How much charge puts FB¹³⁺'s 3dδ level at −8?

An electron in ℝ³ has H = −½Δ − λ(9/r_A + 5/r_B) in atomic units, with A and B fixed 0.25 apart. 3dδ is the lowest level with axial angular momentum 2. We enclose the coupling λ at which its energy is −8.

Bounds are rounded outwards (lower ones down, upper ones up), and the denominator ⟨P·WP⟩ is rounded down. Gaps come from the printed bounds.

Put ξ = (r_A+r_B)/0.25, η = (r_B−r_A)/0.25 and ψ = (x+iy)²e^(−0.5ξ)P(ξ,η), with AB along z. Times 2r_Ar_B, the equation becomes LP = λWP, with W = 3.5ξ + η ≥ 2.5 and
LP = −(ξ²−1)(P_ξξ − P_ξ) − 6ξ(P_ξ − 0.5P) − (1−η²)(P_ηη − 0.25P) + 6ηP_η.
L is symmetric for the weight [(ξ²−1)(1−η²)]²e^(−ξ), under which ξ and η are independent, with ⟨ξ⟩ = 37/7, ⟨ξ²⟩ = 229/7, ⟨ξ³⟩ = 1633/7, ⟨ξ⁴⟩ = 13219/7, ⟨η²⟩ = 1/7, ⟨η⁴⟩ = 1/21, ⟨η⁶⟩ = 5/231 and ⟨η⁸⟩ = 5/429.

λ is the lowest eigenvalue of this problem, and Temple's bound needs a floor ρ under the second. The values of 1/λ are the eigenvalues of the attraction relative to −½Δ + 8. For one charge Z they are (1/4)Z times 1/3 (once), 1/4, 1/5, …, from hydrogen's levels at m = 2. By Weyl's inequality, the sum's second is at most A's second plus B's first. So 1/λ₂ ≤ (9/4)(1/4) + (5/4)(1/3), and ρ = 48/47 will do. Adding the two top ones already gives λ ≥ 6/7.

L acts as
L(1) = 0.25 + 3ξ − 0.25η²,
L(η) = 6.25η + 3ξη − 0.25η³,
L(ξ) = −1 − 5.75ξ + 4ξ² − 0.25ξη²,
L(η²) = −2 + 14.25η² + 3ξη² − 0.25η⁴,
so P = 150 + ξ + 22η + 4η² has LP = 28.5 + 444.25ξ + 137.5η + 4ξ² + 66ξη + 19.5η² + 11.75ξη² − 5.5η³ − η⁴ and WP = 525ξ + 150η + 3.5ξ² + 78ξη + 22η² + 14ξη² + 4η³.
Then ⟨P·LP⟩/⟨P·WP⟩ ≈ 396529.56/456996.48, the mean, is between 0.867686 and 0.867687, so λ ≤ 0.867687. The residual f = LP − 0.87WP is
28.5 − 12.5ξ + 7η + 0.955ξ² − 1.86ξη + 0.36η² − 0.43ξη² − 8.98η³ − η⁴.
Averaged over η, f² is about 815.23 − 718.22ξ + 212.73ξ² − 23.992ξ³ + 0.91203ξ⁴, and its exact coefficients give ⟨f²⟩ ≤ 104. The variance is at most ⟨f²/W⟩/⟨P·WP⟩, and W ≥ 2.5 puts that under 104/(2.5×456996.48) ≤ 9.11×10⁻⁵. Temple's bound, mean − variance/(ρ − mean), is λ ≥ 0.867686 − 9.11×10⁻⁵/(48/47 − 0.867687) ≥ 0.86709.

Goerisch's device recovers what W ≥ 2.5 wastes: for any polynomial w, ⟨f²/W⟩ ≤ 2⟨fw⟩ − ⟨Ww²⟩ + ⟨(f−Ww)²⟩/2.5. From 41.6 at w = 0, the best w of degrees (0,1) in ξ and η gives 24.1 (λ ≥ 0.867342), (1,2) gives 14.2 (λ ≥ 0.867483), (1,4) gives 14.1 (λ ≥ 0.867485), (2,6) gives 7.72 (λ ≥ 0.867576) and (4,8) gives 5.36 (λ ≥ 0.867609).

At w = 0, dropping any term but the 150 from 150 + ξ + 22η + 4η² leaves [0.852, 0.869] without 22η, [0.8661, 0.8678] without ξ and [0.8665, 0.8678] without 4η².

Lehmann's method maximizes Temple's bound over all P of given degrees in ξ and η, still with ρ = 48/47. The small w has the same degrees as P, and the large w, which the gap refers to, one more in ξ and two more in η. Each row raises whichever degree turns out to help more.
degrees | λ ≥ (small w) | λ ≥ (large w) | λ ≤ | gap/λ | time
(0,0) | 0.8523 | 0.8654 | 0.8688 | 0.39% | 2 ms
(0,1) | 0.86645 | 0.86736 | 0.86776 | 0.046% | 3 ms
(1,1) | 0.86705 | 0.86753 | 0.86770 | 0.020% | 6 ms
(1,2) | 0.867520 | 0.867612 | 0.867684 | 0.0083% | 10 ms
(2,2) | 0.867630 | 0.867655 | 0.867679 | 0.0028% | 20 ms
(3,2) | 0.8676592 | 0.8676687 | 0.8676773 | 0.00099% | 40 ms
(4,2) | 0.8676684 | 0.8676733 | 0.8676770 | 0.00043% | 60 ms
(5,2) | 0.8676717 | 0.8676750 | 0.8676769 | 0.00022% | 90 ms

By scaling, charges 9 and 5 at the distance 0.25λ have the energy (−8)/λ². By the virial theorem, distance times energy falls as they part, so FB¹³⁺ at 0.25 has 3dδ below (−8)/0.867677 ≤ −9.220.